Two-electron density-matrix bounds for GeO₂, (12e, 10o)

The model geometry is linear, with these bond lengths in Å: each Ge–O 1.62. H is the Coulomb Hamiltonian of 12 electrons in the 10 natural orbitals of a ¹Ag CASSCF/cc-pVDZ solution, with 18 inner orbitals (7 ag, 1 b₁g, 1 b₂g, 1 b₃g, 4 b₁u, 2 b₂u, 2 b₃u) kept full. This finite model is defined by its integrals in double precision, and its lower bounds say nothing about the continuum.

Orbitals (D2h labels; main atomic weights; outer means beyond the valence shells):
1 (b₂u), 2 (b₃u): π(Ge–O); O 2p 71%, Ge 4p 28%
3 (ag): σ(Ge–O); O 2p 55%, Ge 4s 44%
4 (b₂g), 5 (b₃g): nonbonding π; O 2p 99%
6 (b₁u): σ(Ge–O); O 2p 85%, Ge 4p 13%
7 (ag): σ*(Ge–O); Ge 4s 49%, O 2p 42%
8 (b₂u), 9 (b₃u): π*(Ge–O); Ge 4p 68%, O 2p 27%
10 (b₁u): partly outer σ

The determinant Φ with occupations |2222220000⟩ lies at −2224.9609 hartree. E is H's lowest singlet eigenvalue, in millihartree (mEh) from there, and −E will be called the correlation energy. How closely does each positivity condition bound E, and what does it forbid?

Energy bounds are rounded outwards (lower ones down, upper ones up). The gaps and percentages that follow come from the printed numbers, and are rounded down where marked ≥.

⟨H⟩ is linear in the one- and two-electron density matrices (the moments), so its minimum under conditions that every state obeys is a lower bound, here certified in interval arithmetic. The minimizing moments are called the optimum. With annihilators a, occupations n = a†a and their total N, ⟨B†B⟩ ≥ 0 for any linear combination B of monomials aa (D), a†a† (Q) or a†a (G). For aaa (T1) or a†aa (T2), the three-electron terms cancel in ⟨B†B + BB†⟩ ≥ 0. The moments are spin-invariant, and obey the sum rules ⟨X(N − 12)⟩ = ⟨XS_z⟩ = 0 for X = 1 or a†a. So the 12 electrons form 21 singlet and 45 triplet pairs, and the 8 holes 10 and 18. The 419 distinct moments fill blocks of these sizes.
operators | Ag | B₁g | B₂g | B₃g | Au | B₁u | B₂u | B₃u
D, Q, spin 0 | 14 | 5 | 6 | 6 | 4 | 8 | 6 | 6
D, Q, spin 1 | 4 | 5 | 6 | 6 | 4 | 8 | 6 | 6
G, spin 0 | 18 | 10 | 12 | 12 | 8 | 16 | 12 | 12
G, spin 1 | 18 | 10 | 12 | 12 | 8 | 16 | 12 | 12
T1, spin 1/2 | 46 | 36 | 41 | 41 | 36 | 46 | 42 | 42
T1, spin 3/2 | 14 | 18 | 16 | 16 | 18 | 14 | 12 | 12
T2, spin 1/2 | 140 | 108 | 124 | 124 | 108 | 140 | 128 | 128
T2, spin 3/2 | 60 | 54 | 57 | 57 | 54 | 60 | 54 | 54

H couples Φ by V = 206 mEh to a function with occupations |2222111100⟩ that lies Δ = 1181 above it, so those two alone reach about Δ/2 − √(V² + Δ²/4) = −35. Full CI (1,844 ¹Ag functions) gives a state Ψ with the leading weights |2222220000⟩ 0.888, |2222111100⟩ 0.014, |2221211010⟩ 0.014, |2221120110⟩ 0.011, |2222202000⟩ 0.0098, |1212221100⟩ 0.0060 and occupations 1.974, 1.974, 1.968, 1.956, 1.956, 1.931, 0.085, 0.068, 0.068, 0.018. Ψ proves E ≤ −186.335 and is numerically exact, so a lower bound's gap to that is its own slack. Among cheaper upper bounds, CISD (55 functions) gives −160, CISDT (243 functions) gives −174.7 and CISDTQ (745 functions) gives −184.41.

In the ladder, Pauli caps each spin orbital at one electron. An eigenvalue is the least value of a condition's mean square over B with coefficients of norm 1, and the last column has those below −10⁻⁵ of the next two conditions, at each optimum.
conditions | E ≥ | gap | gap over −E | seconds | eigenvalues
D | −18151 | 17964.665 | 9641% | 0.1 | Q −5.0, G −30
D+Pauli | −15943 | 15756.665 | 8456% | 0.09 | Q −1.0, G −10
DQ | −2335 | 2148.665 | 1153% | 0.1 | G −2.7, T1 −0.50
DG | −233.1 | 46.765 | 25% | 0.2 | Q −0.060, T1 −0.054
DQG | −210.0 | 23.665 | 13% | 0.2 | T1 −0.0086, T2 −0.017
DQG+T1 | −203.03 | 16.695 | 9.0% | 0.5 | T2 −0.014
DQG+T2 | −188.118 | 1.783 | 0.96% | 4.1 | –
DQG+T1+T2 | −188.118 | 1.783 | 0.96% | 4.0 | –

D alone lets orbital 6 [σ(Ge–O)] hold 5.13 electrons, and Pauli closes 12% of the D gap.

The D+Pauli optimum violates Q, for example on orbitals 4, 5 [nonbonding π]. For B = a†₄↑a†₅↓, B†B = (1−n₄↑)(1−n₅↓) = 1 − n₄↑ − n₅↓ + n₄↑n₅↓ has the mean 0.004 in Ψ, but −1.000 in that optimum. In all, Q closes 86% of the D+Pauli gap. Imposing this inequality alone gives E ≥ −15923, or 0.1% of the gain from Q. All of Q on these 2 orbitals gives E ≥ −15896, or 0.3% of that gain.

The DQ optimum violates G, for example on orbitals 1, 2 [π(Ge–O)] and 4, 5 [nonbonding π]. Take B₁ = a†₁↑a₅↑ and B₂ = a†₂↓a₄↓.
rounded mean of | Ψ | DQ
B₁†B₁ = (1−n₁↑)n₅↑ = n₅↑ − n₁↑n₅↑ | 0.013 | −0.037
B₂†B₂ = (1−n₂↓)n₄↓ = n₄↓ − n₂↓n₄↓ | 0.013 | −0.037
B₁†B₂ = a†₅↑a₁↑a†₂↓a₄↓ = −a†₂↓a†₅↑a₄↓a₁↑ | 0.001 | −0.554
The last column's −0.037 for B₁ is already impossible, and the cross term makes it worse. For B = B₁ + B₂, ⟨B†B⟩ = −0.037 − 0.037 − 2×0.554 = −1.182, against 0.028 in Ψ. In all, G closes 99% of the DQ gap. Imposing this 2×2 block alone gives E ≥ −2330, or 0.2% of the gain from G. All of G on these 4 orbitals gives E ≥ −2318, or 0.8% of that gain.

The DG optimum violates Q, for example on orbitals 1, 2 [π(Ge–O)] and 4, 5 [nonbonding π]. Take B₁ = a†₁↑a†₅↓ and B₂ = a†₂↓a†₄↑.
rounded mean of | Ψ | DG
B₁†B₁ = (1−n₁↑)(1−n₅↓) = 1 − n₁↑ − n₅↓ + n₁↑n₅↓ | 0.001 | −0.001
B₂†B₂ = (1−n₂↓)(1−n₄↑) = 1 − n₂↓ − n₄↑ + n₂↓n₄↑ | 0.001 | −0.001
B₁†B₂ = a₅↓a₁↑a†₂↓a†₄↑ = a†₂↓a†₄↑a₅↓a₁↑ | 0.000 | 0.016
The last column's −0.001 for B₁ is already impossible, and the cross term makes it worse. For B = B₁ − B₂, ⟨B†B⟩ = −0.001 − 0.001 − 2×0.016 = −0.034, against 0.002 in Ψ. In all, Q closes 49% of the DG gap. Imposing this 2×2 block alone gains next to nothing. All of Q on these 4 orbitals gives E ≥ −231.8, or 5.6% of the gain from Q.

The DQG optimum violates T1, for example on orbitals 6 [σ(Ge–O)], 7 [σ*(Ge–O)] and 10 [partly outer σ]. For B = a₁₀↑a₇↑a₆↑ (braces are anticommutators), {B†, B} = n₆↑n₇↑n₁₀↑ + (1−n₆↑)(1−n₇↑)(1−n₁₀↑) = 1 − n₆↑ − n₇↑ − n₁₀↑ + n₆↑n₇↑ + n₆↑n₁₀↑ + n₇↑n₁₀↑ has the rounded mean 0.000 in Ψ, but −0.006 in that optimum. In all, T1 closes 29% of the DQG gap. Imposing this inequality alone gives E ≥ −209.0, or 14% of the gain from T1. All of T1 on these 3 orbitals gives E ≥ −209.0, or 14% of that gain.

The DQG optimum violates T2, for example on orbitals 1, 2 [π(Ge–O)], 5 [nonbonding π] and 8, 9 [π*(Ge–O)]. Take B₁ = a†₂↑a₅↑a₁↑ and B₂ = a†₉↑a₈↑a₅↑.
rounded mean of | Ψ | DQG
{B₁†, B₁} = n₁↑(1−n₂↑)n₅↑ + (1−n₁↑)n₂↑(1−n₅↑) = n₂↑ − n₁↑n₂↑ + n₁↑n₅↑ − n₂↑n₅↑ | 0.0113 | 0.0190
{B₂†, B₂} = n₅↑n₈↑(1−n₉↑) + (1−n₅↑)(1−n₈↑)n₉↑ | 0.0115 | 0.0035
{B₁†, B₂} = −[n₅↑ + (1−n₅↑)]a†₁↑a†₉↑a₈↑a₂↑ = −a†₁↑a†₉↑a₈↑a₂↑ | −0.0095 | −0.0127
In the last column the cross term's size exceeds the Cauchy–Schwarz limit √(0.0190×0.0035) = 0.0082. For B = B₁ + 2B₂, ⟨B†B + BB†⟩ = 0.0190 + 4×0.0035 − 4×0.0127 = −0.0178, against 0.0193 in Ψ. In all, T2 closes 92% of the DQG gap. Imposing this 2×2 block alone gives E ≥ −209.7, or 1.4% of the gain from T2. All of T2 on these 5 orbitals gives E ≥ −208.9, or 5.0% of that gain.

The DQG+T1 optimum violates T2, for example on orbitals 4, 5 [nonbonding π] and 8, 9 [π*(Ge–O)]. Take B₁ = a†₈↓a₉↑a₅↑ and B₂ = a†₅↓a₅↑a₄↑.
rounded mean of | Ψ | DQG+T1
{B₁†, B₁} = n₅↑(1−n₈↓)n₉↑ + (1−n₅↑)n₈↓(1−n₉↑) = n₈↓ − n₅↑n₈↓ + n₅↑n₉↑ − n₈↓n₉↑ | 0.0295 | 0.0320
{B₂†, B₂} = n₄↑n₅↑(1−n₅↓) + (1−n₄↑)(1−n₅↑)n₅↓ | 0.0147 | 0.0068
{B₁†, B₂} = −[n₅↑ + (1−n₅↑)]a†₅↓a†₉↑a₈↓a₄↑ = −a†₅↓a†₉↑a₈↓a₄↑ | −0.0154 | −0.0167
In the last column the cross term's size exceeds the Cauchy–Schwarz limit √(0.0320×0.0068) = 0.0148. For B = B₁ + 2B₂, ⟨B†B + BB†⟩ = 0.0320 + 4×0.0068 − 4×0.0167 = −0.0076, against 0.0267 in Ψ. In all, T2 closes 89% of the DQG+T1 gap. Imposing this 2×2 block alone gives E ≥ −203.00, or 0.2% of the gain from T2. All of T2 on these 4 orbitals gives E ≥ −202.80, or 1.5% of that gain.

The optima's moments, here and above, are uncertified. In this selection, n with no arrow counts both spins, and S is an orbital's spin.
rounded mean of | Ψ | DQG+T1+T2 | DQG+T1 | DQG | DQ
n₁, n₂ | 1.974 | 1.973 | 1.963 | 1.963 | 1.487
n₃ | 1.968 | 1.966 | 1.963 | 1.958 | 1.310
n₄, n₅ | 1.956 | 1.955 | 1.946 | 1.943 | 1.030
n₆ | 1.931 | 1.930 | 1.926 | 1.925 | 0.977
n₇ | 0.085 | 0.088 | 0.113 | 0.123 | 1.224
n₈, n₉ | 0.068 | 0.071 | 0.079 | 0.079 | 1.413
n₁₀ | 0.018 | 0.019 | 0.022 | 0.025 | 0.628
a†₇↑a†₇↓a₆↓a₆↑ | −0.099 | −0.101 | −0.113 | −0.130 | −0.220
a†₉↑a†₉↓a₄↓a₄↑ | −0.070 | −0.072 | −0.090 | −0.097 | −0.064
a†₈↑a†₈↓a₁↓a₁↑ | −0.056 | −0.058 | −0.074 | −0.076 | 0.021
S₆·S₇ | −0.021 | −0.020 | −0.019 | −0.017 | 0.224
S₄·S₉ | −0.021 | −0.022 | −0.018 | −0.018 | 0.128

So −188.118 ≤ E ≤ −186.335. CISD provably holds at least 160/210.0 ≥ 76.1% of the correlation energy by DQG, and 160/188.118 ≥ 85.0% by DQG+T1+T2.